First hole band in a continuum model of alternately twisted trilayer WS₂ at 4.5°

Take a moiré period of 4.0 nm and a mass of 0.4 mₑ, rounded so that a wave p = (h, j), in reciprocal vectors 60° apart, costs 313|p|² = 313(h² + hj + j²) meV. Summing over g = (1, 0), (−1, 1), (0, −1), and with illustrative couplings, one valley's holes see −30 Σ cos(g·r + 145°) in layer 1, −60 Σ cos(g·r − 145°) in layer 2 and −30 Σ cos(g·r + 145°) in layer 3. Tunnelling out of layer 2 multiplies by −24 Σ exp(iq·r), over q = (−1/3, −1/3), (2/3, −1/3), (−1/3, 2/3). Bloch vector k has p = k + G + K in layers 1 and 3 and k + G − K in layer 2, with K = (1/3, 1/3). G is any reciprocal vector. With bands E₁(k) ≤ E₂(k) ≤ …, bound the first one's width W and the gap Δ = min E₂ − max E₁, and test whether the band is topological.

Bounds not marked as approximate are rounded outwards (lower ones down, upper ones up), scaled squared distances up and margins down. Percentages and bounds on W and Δ come from the printed numbers.

The potential is at least −163.2 and the tunnelling at most 101.9 in norm, so H ≥ 313|p|² − 265.1. Using that on the waves beyond a cutoff, in the Schur complement, gives a lower matrix to set against Ritz's. At Γ and ±K, combine each wave with its turns by 120°, which takes (1, 0) to (−1, 1), and by 240°, weighted by 1, ωᵐ and ω²ᵐ, with ω = exp(2πi/3). H conserves this rotation index m, and the waves with |p|² ≤ 1/3 give these small matrices:

k | m | layer: diagonal entry | size of coupling | lowest level ≤ | with more waves
Γ | 0 | 1: 313/3 − 30 cos 145° ≈ 128.91; 2: 313/3 − 60 cos 145° ≈ 153.48; 3: 313/3 − 30 cos 145° ≈ 128.91 | 48, 48 | 72.3 | [70.4, 70.5]
Γ | 1 | 1: 313/3 − 30 cos 265° ≈ 106.95; 2: 313/3 − 60 cos 265° ≈ 109.56; 3: 313/3 − 30 cos 265° ≈ 106.95 | 24, 24 | 74.3 | [68.4, 68.5]
Γ | 2 | 1: 313/3 − 30 cos 25° ≈ 77.14; 2: 313/3 − 60 cos 25° ≈ 49.95; 3: 313/3 − 30 cos 25° ≈ 77.14 | 24, 24 | 27.0 | [22.1, 22.2]
K | 0 | 1: 313/3 − 30 cos 145° ≈ 128.91; 2: 0; 3: 313/3 − 30 cos 145° ≈ 128.91 | 24√3, 24√3 | −22.7 | [−34.0, −33.9]
K | 1 | 1: 313/3 − 30 cos 25° ≈ 77.14; 3: 313/3 − 30 cos 25° ≈ 77.14 | 0 | 77.2 | [66.5, 66.6]
K | 2 | 1: 313/3 − 30 cos 265° ≈ 106.95; 3: 313/3 − 30 cos 265° ≈ 106.95 | 0 | 107.0 | [95.2, 95.3]
−K | 0 | 1: 0; 2: 313/3 − 60 cos 145° ≈ 153.48; 3: 0 | 24√3, 24√3 | −19.9 | [−22.8, −22.7]
−K | 1 | 2: 313/3 − 60 cos 25° ≈ 49.95 | – | 50.0 | [32.6, 32.7]
−K | 2 | 2: 313/3 − 60 cos 265° ≈ 109.56 | – | 109.6 | [96.0, 96.1]

In the whole zone |k| ≤ 1/√3, and one lower matrix serves for all levels below 70 if the omitted waves lie higher:

waves | omitted waves at least | upper − lower for E₁ and E₂ at the corners
36 | 313(√(13/3) − 1/√3)² − 265.1 ≈ 443 | up to about 0.32
63 | 313(√(19/3) − 1/√3)² − 265.1 ≈ 912 | up to about 0.015

The rotations and a mirror with complex conjugation leave 1/6 of the zone, a triangle with corners Γ = (0, 0), K′ = (2/3, −1/3) and K = (1/3, 1/3) (K′ is equivalent to −K). Cut it into cells, and let μ ≤ E₁ be the lower matrix's least eigenvalue. For any point c, μ − 313|k − c|² is concave in k, so its least value at the corners bounds the whole cell. With rounded entries, four triangles give E₁ ≥ −41.6:

corners | μ there | c | 313 × squared distance to c | least difference
Γ, (1/3, −1/6), (1/6, 1/6) | 22.0, −3.8, −13.6 | (0.22, 0.06) | 20.5, 12.1, 2.7 | −16.3
(1/6, 1/6), (1/3, −1/6), K | −13.6, −3.8, −34.0 | (0.33, 0.18) | 9.1, 37.3, 7.6 | −41.6
(1/3, −1/6), (1/2, 0), K | −3.8, −19.2, −34.0 | (0.33, 0.18) | 37.3, 9.7, 7.6 | −41.6
(1/3, −1/6), K′, (1/2, 0) | −3.8, −22.8, −19.2 | (0.59, −0.19) | 19.0, 4.9, 8.5 | −27.7

From above, freeze each cell's lowest state at its centre. Its energy is convex in k, so the corners prove E₁ ≤ 34.8:

corners | frozen state's energy there
Γ, (1/6, −1/12), (1/6, 1/6) | 34.8, 20.8, −1.7
(1/6, −1/12), (1/3, −1/6), (1/6, 1/6) | 19.2, 7.9, 1.3
(1/6, 1/6), (1/3, −1/6), K | −12.2, 27.0, −27.1
(1/3, −1/6), K′, K | 5.5, 5.1, 13.0

E₂ is bounded from below like E₁, after adding to the lower matrix a large multiple of the projector on the centre's lowest state, which has rank one. Conversely, E₁ ≤ −33.933 at K, E₁ ≥ 22.101 at Γ and E₂ ≤ −4.412 at −K, so Δ ≤ −26.513 and W ≥ 56.034. The slack is the distance to that, as a share of it. Now bisect the worst cell repeatedly, each half keeping its parent's bound if that is better. Here the corner values and distances aren't rounded.

triangles, at most | min E₁ ≥ | max E₁ ≤ | min E₂ ≥ | W ≤ | slack | time
4 | −41.4 | 34.8 | −6.0 | 76.2 | 36% | 0.1 s
16 | −33.955 | 22.164 | −4.414 | 56.119 | 0.15% | 0.6 s

So 56.034 ≤ W ≤ 56.119 and −26.578 ≤ Δ ≤ −26.513 meV. The bands overlap in energy, so these bounds don't show that band 1 is separate, or decide its Chern number.

As the tunnelling varies from its 24 meV, these are the lowest state's m and the least margin by which it lies below the next:

tunnelling | Γ | K | −K
2 | 2, by 35 | 0, by 92 | 0, by 0.13
5 | 2, by 36 | 0, by 92 | 0, by 0.85
12 | 2, by 40 | 0, by 94 | 0, by 4.8
30 | 2, by 38 | 0, by 104 | 0, by 27